Effective mass along ∇x from the ground state's density, in a hexagonal lattice with plane group p31m

In the infinite continuum, H = −∇² + (∇²√ρ)/√ρ has ground state √ρ, where

ρ = 1 + 0.15 C₁
C₁ = sin(3x − 2y) + sin(3x − y) − sin(2x − 3y) − sin(2x + y) − sin(x − 3y) − sin(x + 2y)

The coordinates are the phases of the reciprocal basis vectors, in which ∇² = ∂x² + ∂x∂y + ∂y². For small k along ∇x the lowest band is φ|k|². Bound φ = m/m*, which is also a mean-field condensate's superfluid fraction at this density.

Bounds are rounded outwards (lower ones down, upper ones up). Percentages come from the printed numbers.

For periodic u, the state √ρ exp(iκ(x + u)) has energy κ²J, where J = ⟨ρ|∇(x + u)|²⟩ is a mean over the cell. The best u is exact to order κ², so φ = min J. Subdividing the cell proves 0.34 ≤ ρ ≤ 1.66, so φ ≥ 0.34. By Cauchy–Schwarz, any conserved current also gives a lower bound. A uniform one gives φ ≥ 1/⟨1/ρ⟩ ≥ 0.92. At fixed x, ρ averages to 1, so no u(x) improves on φ ≤ 1.

Any u has a residual r = ∇·ρ∇(x + u), and correcting it would lower J by exactly ⟨r (−∇·ρ∇)⁻¹ r⟩. Replacing ρ there by its extremes puts the minimum between J − R/0.34 and J − R/1.66, where R = ⟨r (−∇²)⁻¹ r⟩. These 21 waves are needed, with −∇²f = tf:

wave | t | mean square
f₁ = cos(3x − y) − cos(2x + y) | 7 | 1
f₂ = cos(3x − 2y) − cos(x + 2y) | 7 | 1
f₃ = cos(2x − 3y) − cos(x − 3y) | 7 | 1
f₄ = sin x | 1 | 1/2
f₅ = sin y + sin(x − y) | 1 | 1
f₆ = sin(2x − y) + sin(x + y) | 3 | 1
f₇ = sin(3x − y) + sin(2x + y) | 7 | 1
f₈ = sin(3x − 2y) + sin(x + 2y) | 7 | 1
f₉ = sin(2x − 3y) − sin(x − 3y) | 7 | 1
f₁₀ = sin(4x − 2y) + sin(2x + 2y) | 12 | 1
f₁₁ = sin 4x | 16 | 1/2
f₁₂ = sin 4y + sin(4x − 4y) | 16 | 1
f₁₃ = sin(5x − y) + sin(4x + y) | 21 | 1
f₁₄ = sin(5x − 4y) + sin(x + 4y) | 21 | 1
f₁₅ = sin(4x − 5y) − sin(x − 5y) | 21 | 1
f₁₆ = sin 5x | 25 | 1/2
f₁₇ = sin 5y + sin(5x − 5y) | 25 | 1
f₁₈ = sin(6x − 3y) + sin(3x + 3y) | 27 | 1
f₁₉ = sin(6x − 2y) + sin(4x + 2y) | 28 | 1
f₂₀ = sin(6x − 4y) + sin(2x + 4y) | 28 | 1
f₂₁ = sin(4x − 6y) − sin(2x − 6y) | 28 | 1

∇x·∇C₁ = 2.5 f₁ + 2 f₂ − 0.5 f₃. So u = 0 has r = 0.375 f₁ + 0.3 f₂ − 0.075 f₃ and R = 0.375²×1/7 + 0.3²×1/7 + 0.075²×1/7 ≈ 0.03375, giving 0.900 ≤ φ ≤ 0.980, which gains nothing from below. Next vary u in f₁, f₂ and f₃.

−∇·(C₁∇f₁) = −(1/4) f₅ + (7/4) f₈ + (7/4) f₉ + 3 f₁₀ − 4 f₁₂ − (21/4) f₁₃ − (21/4) f₁₄ − (25/2) f₁₆ + (27/4) f₁₈ + 7 f₁₉
−∇·(C₁∇f₂) = (1/4) f₅ + (3/4) f₆ + (7/4) f₇ − (7/4) f₉ − 8 f₁₁ − (21/4) f₁₃ − (21/4) f₁₅ − (25/4) f₁₇ + (27/4) f₁₈ + 7 f₂₀
−∇·(C₁∇f₃) = (1/2) f₄ + (3/4) f₆ − (7/4) f₇ + (7/4) f₈ − 3 f₁₀ − 4 f₁₂ + (21/4) f₁₄ − (21/4) f₁₅ + (25/4) f₁₇ − 7 f₂₁

With coefficients c₁, c₂ and c₃, J = 1 − 0.75 c₁ − 0.6 c₂ + 0.15 c₃ + 7 c₁² + 7 c₂² + 7 c₃². Near its minimum, u = 0.054 f₁ + 0.043 f₂ − 0.011 f₃ has J ≈ 0.96625 and
r = −0.003 f₁ − 0.001 f₂ + 0.002 f₃ + 0.000825 f₄ + 0.0004125 f₅ − 0.0036 f₆ − 0.014175 f₇ − 0.0112875 f₈ − 0.0028875 f₉ − 0.02925 f₁₀ + 0.0516 f₁₁ + 0.0258 f₁₂ + 0.0763875 f₁₃ + 0.0511875 f₁₄ + 0.0252 f₁₅ + 0.10125 f₁₆ + 0.050625 f₁₇ − 0.0982125 f₁₈ − 0.0567 f₁₉ − 0.04515 f₂₀ − 0.01155 f₂₁.
Then R ≈ 0.00154 (its largest parts being 23% from f₁₈, 18% from f₁₃ and 13% from f₁₆), so 0.9617 ≤ φ ≤ 0.9654. The best u has the symmetry of ∇x·∇ρ, and all such waves up to a cutoff give:

symmetrized waves in u | J ≤ | φ ≥ | φ ≤ | width/(1 − φ) | time
14 with t ≤ 7 | 0.9662 | 0.9618 | 0.9654 | 10% | 1 ms
34 with t ≤ 19 | 0.9660 | 0.9621 | 0.9653 | 9.0% | 2 ms
78 with t ≤ 43 | 0.96457 | 0.96437 | 0.96453 | 0.45% | 2 ms
175 with t ≤ 97 | 0.9644908 | 0.9644870 | 0.9644900 | 0.0084% | 5 ms
376 with t ≤ 211 | 0.96448911 | 0.96448907 | 0.96448911 | 0.00011% | 14 ms

So 1.03681834 ≤ m*/m ≤ 1.03681839. Second order in ρ − 1 gives 1 − 0.03375, which is provably too high, by about 5.0% of 1 − φ.

Changing the modulation gives:

ρ | second order | certified φ
1 + 0.075 C₁ | 0.9916 | [0.9914, 0.9915]